Bounds along a uniform stretch of BH₃⁶⁺ (regular tetrahedron)

Two electrons move in the continuum around fixed nuclei: B, H(1), H(2) and H(3) form a regular tetrahedron of edge R. In atomic units Ĥ = h₁ + h₂ + 1/r₁₂ + 18/R, with h = −∇²/2 − 5/r_B − 1/r_H(1) − 1/r_H(2) − 1/r_H(3), and the last term of Ĥ is the Coulomb energy among the centres. The point group is C3v, with B at (0, 0, 0.31)R, H(1) at (0.58, 0, −0.51)R, H(2) at (−0.29, 0.50, −0.51)R and H(3) at (−0.29, −0.50, −0.51)R. Enclose the lowest singlet and triplet at R = 0.8, 1.25 and 2, and the two-electron levels between those sizes.

Bounds are rounded outwards (lower ones down, upper ones up), with a²L rounded down and the tangents' coefficients up. Gaps come from the printed numbers.

Certified lower bounds on the lowest few levels of h are:

R | 1a₁ | 2a₁ | 1e | 3a₁
0.8 | −16.301 | −7.737 | −6.407 | −5.362
1.25 | −14.912 | −6.489 | −5.504 | −4.820
2 | −14.002 | −5.124 | −4.634 | −4.320

The electrons' repulsion is positive, so filling those levels gives a lower bound, called bare. Bazley's bound restores part of the repulsion, by the Cauchy–Schwarz inequality 1/r₁₂ ≥ (Q r₁₂ Q)⁻¹ on a set Q of orbital pairs. Correlated Gaussians give the upper bound. If that lies below Bazley's bound ρ on the next level of the same symmetry (or a later one, if several are treated together), their residual, weighted by the inverse kinetic energy, gives a third lower bound (Temple and Lehmann). The lowest singlet has no node and so is totally symmetric, while for other spins the lower bounds are taken over every symmetry and Gaussians are tried in the likeliest. The leading configurations' weights are uncertified. These first tables omit the Coulomb energy among the centres, and give in brackets the gap to the upper bound as a share of the trial function's mean electron repulsion W.

R | lowest singlet found | W | bare | Bazley | ρ | best enclosure
0.8 | ¹A₁ (1a₁)² 98% | 2.792 | −32.602 | −29.926 (9.8%) | −22.594 | [−29.6516575, −29.6516086] (0.0018%)
1.25 | ¹A₁ (1a₁)² 98% | 2.806 | −29.824 | −27.142 (10%) | −20.288 | [−26.8568955, −26.8568776] (0.00064%)
2 | ¹A₁ (1a₁)² 99% | 2.813 | −28.004 | −25.338 (11%) | −18.179 | [−25.03477408, −25.03476531] (0.00031%)

R | lowest triplet found | W | bare | Bazley | ρ | best enclosure
0.8 | ³A₁ 1a₁ 2a₁ 99% | 1.194 | −24.038 | −22.829 (1.8%) | −20.611 | [−22.807543, −22.807014] (0.044%)
1.25 | ³A₁ 1a₁ 2a₁ 98% | 0.970 | −21.401 | −20.404 (1.8%) | −18.719 | [−20.387507, −20.386836] (0.069%)
2 | ³A₁ 1a₁ 2a₁ 95%, 1a₁ 4a₁ 3% | 0.816 | −19.126 | −18.250 (1.2%) | −17.344 | [−18.24101, −18.23995] (0.13%)

R | triplet − singlet with Bazley's bounds | with the best
0.8 | [6.8226086, 7.118986] | [6.8440656, 6.8446435]
1.25 | [6.4528776, 6.755164] | [6.4693706, 6.4700595]
2 | [6.78476531, 7.09805] | [6.79375531, 6.79482408]

Scaling lengths by R turns R²Ĥ into a kinetic energy plus R times a fixed potential, so for the total energy R²E is concave. At each size a, adding the centres' unrounded energy gives totals L ≤ E ≤ U. Chords of a²L bound R²E from below, and the trial function, of kinetic energy T, gives the tangent a²T + a(U − T)R from above. U is raised by 0.0001, which covers the rounding of T for R ≥ a/2.

a | singlet [L, U] | T | a²L | tangent | halfway to the next size
0.8 | [−7.1517, −7.1515] | 21.8413 | −4.5771 | 13.9785 − 23.1942R | E(1.025) ∈ [−11.5, −9.3]
1.25 | [−12.4569, −12.4567] | 21.9533 | −19.4640 | 34.3021 − 43.0125R | E(1.625) ∈ [−15.9, −13.4]
2 | [−16.0348, −16.0346] | 22.0193 | −64.1392 | 88.0772 − 76.1078R | —

a | triplet [L, U] | T | a²L | tangent | halfway to the next size
0.8 | [−0.3076, −0.3069] | 17.1562 | −0.1969 | 10.9800 − 13.9704R | E(1.025) ∈ [−4.6, −3.2]
1.25 | [−5.9876, −5.9867] | 15.2818 | −9.3557 | 23.8779 − 26.5856R | E(1.625) ∈ [−8.8, −7.3]
2 | [−9.2411, −9.2398] | 14.3010 | −36.9644 | 57.2040 − 47.0816R | —